The mean square radius and inner probability of a valence electron in Hellmann's pseudopotential, for l = 2

One particle moves in the 3D continuum with H = −½∇² + V, where V = −1/r + 2 exp(−r)/r. Its lowest state with angular momentum l = 2 is ψ, with energy E₀. Enclose the mean square radius ⟨r²⟩ and the inner probability P that r < 16, using trial functions that are r² exp(−κr) times a polynomial of n terms. Bounds are rounded outwards. Widths are taken from the printed bounds; other table entries, intermediate steps and diagnostics use unrounded values.

The bound τ is rounded up, except where it multiplies another number. The table's energies E are rounded up too.

The core term is positive, so V ≥ −1/r, and the second l = 2 level is at least that Coulomb problem's, β = −1/32.

Take the radial trial function φ = (1 + r/4)g, with g = r² exp(−2r/5). Averages over the density g²r² are [rᵏ exp(−μr)] = (1024/3515625)(k + 6)!/(4/5 + μ)^(k + 7). Hφ = hg, with h = −11/(20r) + 7/100 − r/50 + (2/r + 1/2) exp(−r). The squared norm is 1 + 35/8 + 175/32 = 347/32, while [(1 + r/4)h] ≈ −11/150 − 27/400 − 7/320 − 7/16 + 0.002055292 + 0.003425487 + 0.001665167 ≈ −0.593062 and [h²] ≈ 0.0325410. So E ≈ −0.054692, which before rounding leaves the variance σ² ≈ 9.7261×10⁻⁶. By Temple and Eckart, φ's angle to ψ has tan θ ≤ τ = σ/(β − E) = 0.0031187/0.023442 ≈ 0.13304.

A small angle alone does not bound an unbounded A. But expanding ⟨ψ|A|φ⟩ about either state shows that their means differ by at most τ(Δ + Δ_ψ), where Δ and Δ_ψ are the standard deviations of A in φ and ψ. For A = r², φ has ⟨A⟩ = 345275/2776 ≈ 124.4 and ⟨A²⟩ ≈ 23563, so Δ = 89.96. The gap limits ψ's spread: Aψ's excited part has the energy ½⟨A′²⟩, so Δ_ψ² ≤ ⟨A′²⟩/(2(β − E)) = 85.32⟨r²⟩. The unknown X = ⟨r²⟩ then obeys X ≤ 136.3 + 1.229√X, so X ≤ 151.5. From below, A ≥ 0 is enough (Weinhold): ⟨A⟩ ≥ ⟨ψ|A|φ⟩²/124.4 ≥ (124.4 − 0.1330×89.96)²/(124.4(1 + τ²)) ≈ 99.82.

In φ, P = 1 − 29688 exp(−64/5) ≈ 0.9180 = sin²(1.280). A projector's angle changes by at most θ ≤ 0.1323, so P lies in [0.831, 0.976].

Each row takes the round κ with the least τ, in a range set by a numerical estimate of ⟨r⟩, with round coefficients up to n = 2 and Ritz vectors beyond, all evaluated in exact rationals. The times leave out the search:
n | κ | ms | E | σ | τ | ⟨r²⟩ in φ | in ψ | P in φ | in ψ
1 | 3/10 | 0.5 | −0.0544438 | 0.00516 | 0.223 | 155.6 | [101, 213] | 0.8426 | [0.655, 0.965]
2 | 2/5 | 0.8 | −0.0546916 | 0.00312 | 0.134 | 124.4 | [99, 152] | 0.9180 | [0.831, 0.976]
3 | no smaller τ found | – | – | – | – | – | – | – | –
4 | 2/5 | 3 | −0.0547679 | 0.00230 | 0.0978 | 132.1 | [111, 154] | 0.8959 | [0.829, 0.948]
6 | 1/2 | 5 | −0.0547721 | 0.000304 | 0.0130 | 131.7 | [129.0, 134.4] | 0.8966 | [0.888, 0.905]
8 | 1/2 | 9 | −0.0547724 | 0.000137 | 0.00582 | 131.8 | [130.6, 133.1] | 0.8967 | [0.8931, 0.9003]
12 | 3/5 | 20 | −0.0547724 | 2.83×10⁻⁵ | 0.00121 | 131.80 | [131.55, 132.05] | 0.8967 | [0.8959, 0.8975]

The last intervals are 0.38% and 0.18% of their middles wide. Finite differences (uncertified) give ⟨r²⟩ = 131.8 and P = 0.8967, and the rest of the spectrum from −0.0308, so β keeps 98% of the gap. The worked φ's true tan θ is 0.046, against 0.14. For ⟨r²⟩, the true Δ_ψ is 101, against the last row's bound of 106.